Bounds on ground-state correlations in the spinless t–V model on a two-dimensional net with four-rings, hexagons and three sites per cell at n = 1/2

Spinless fermions move on an infinite two-dimensional lattice with sites A, B and C in each cell. Each cell's bonds, with the far end's cell offset in brackets, are of three types:
  α: A–C, C–A(1,0)
  β: B–C, B–C(1,0)
  γ: B–C(0,1)
Coordination numbers are 2 for A, 3 for B, and 5 for C.

  H = Σ_bonds [−t T_ij + V q_i q_j],

with T_ij = c†_i c_j + h.c. and q_i = n_i − ½. Here t = 1 and V = 4. There are n = 1/2 fermions per site, or 3/2 per cell, and e is the ground-state energy per site. What can be proved about ⟨q(B00) q(C00)⟩ and ⟨T(B00,C00)⟩ and about other local means, in any ground state averaged over the translations and point symmetries of H? Sites are named by position, so B10 is site B of cell (1,0).

Bounds and proved ranges are rounded outwards (lower ends down, upper ends up). Percentages and ratios come from the printed numbers.

Averaging also over the particle–hole symmetry changes none of the means bounded here. The state's expectation values (moments) have the given density, and obey four more kinds of constraint. Minimizing and maximizing a mean over all symmetric moments that do so is a semidefinite program, whose dual certifies the range.

Positivity: ⟨O†O⟩ ≥ 0 for every O on one bond, and for all linear combinations of the following. Operators are taken from windows: those of radius 0 to 5, counted in bonds, around the site A00 hold 1, 3, 10, 18, 39 and 53 sites. The largest supplies c_i. That of radius 2 supplies n_i; c†_i c_j; c_i c_j; q_i c_j; q_i c_l. Here a pair i, j is a bond; l is two bonds from i. Adjoints are included. Positivity is also imposed for all O on the sites B00 B01 C01 B10 A11 C11. These involve 796 moments and give e ≥ −1.8240.

Energy: a ground state lies below every trial state. Uncorrelated sites, filled at random, have energy 0. A Hartree–Fock state in a tripled cell (densities that differ by up to 0.93 on equivalent sites) gives e ≤ −1.3229. Separate strips holding 14/15 of the bonds, in matrix-product states of bond dimension 20, give e ≤ −1.3270. Large domains of trial states with densities 1/3 and 2/3 give e ≤ −1.8105. So the moments' energy is held below −1.8105.

Stationarity: ⟨[H, O]⟩ = 0 for every number-conserving O. A search among O of low degree gave 17 independent equations with no new moments, raising the bound to −1.8238.

Stability: the state is a ground state of H − μN for some chemical potential μ, so ⟨O†[H − μN, O]⟩ ≥ 0. This is imposed for linear combinations of one-site operators from the window of radius 2. Particle–hole symmetry allows μ = 0, so they may add or remove particles. For Hermitian O it is the sum rule ⟨[O, [H, O]]⟩ ≥ 0:
  O = q(B00) gives 2⟨T(B00,C00)⟩ + ⟨T(B00,C01)⟩ ≥ 0.

The table has the proved ranges as constraints are added, and then as some are weakened again.
constraints | ⟨q(B00) q(C00)⟩ | ⟨T(B00,C00)⟩ | seconds
single bonds and energy | −0.2500 to 0.1308 | −1.000 to 1.000 | <0.1
positivity and energy | −0.2387 to −0.2105 | 0.089 to 0.245 | 3
+ stationarity | −0.2375 to −0.2108 | 0.090 to 0.243 | 3
+ stability | −0.2375 to −0.2108 | 0.090 to 0.243 | 3
all four, with the mean-field ceiling −1.3229 | −0.2500 to −0.0245 | −0.049 to 0.565 | 3
no energy ceiling | −0.2500 to 0.1096 | −0.055 to 0.638 | 3
no energy ceiling and no stability | −0.2500 to 0.2500 | −0.636 to 0.640 | 3
For ⟨q(B00) q(C00)⟩, stationarity narrows the range by 5.3%. With no ceiling it is 13 times as wide, and there stability cuts 28% of the range. For ⟨T(B00,C00)⟩, stationarity narrows the range by 1.9%. With no ceiling it is 4.5 times as wide, and there stability cuts 46% of the range.

With all constraints, the proved ranges are these, beside uncertified values.
mean | bonds apart | proved range | best trial state | mean field
⟨T(B00,C00)⟩ | 1 | 0.090 to 0.243 | 0.153 | 0.247
⟨T(A00,C00)⟩ | 1 | 0.131 to 0.259 | 0.184 | 0.255
⟨T(B00,C01)⟩ | 1 | 0.071 to 0.295 | 0.157 | 0.165
⟨q(B00) q(C00)⟩ | 1 | −0.2375 to −0.2108 | −0.2287 | −0.1403
⟨q(B00) q(C01)⟩ | 1 | −0.240 to −0.211 | −0.229 | −0.008
⟨q(A00) q(C00)⟩ | 1 | −0.237 to −0.215 | −0.232 | −0.206
⟨q(B00) q(B01)⟩ | 2 | 0.209 to 0.243 | 0.231 | −0.069
⟨q(C00) q(C10)⟩ | 2 | 0.183 to 0.227 | 0.214 | 0.169
⟨q(A00) q(A10)⟩ | 2 | 0.205 to 0.241 | 0.232 | 0.211
⟨q(B00) q(B10)⟩ | 2 | 0.206 to 0.244 | 0.231 | 0.114
⟨q(B00) q(A10)⟩ | 2 | 0.212 to 0.239 | 0.232 | 0.138
⟨q(A00) q(B00)⟩ | 2 | 0.213 to 0.240 | 0.232 | 0.138

The ranges exclude the mean-field value of 9 of these means. The energy itself is known to 0.73% of the 1.8105 gained over the uncorrelated sites: −1.8238 ≤ e ≤ −1.8105.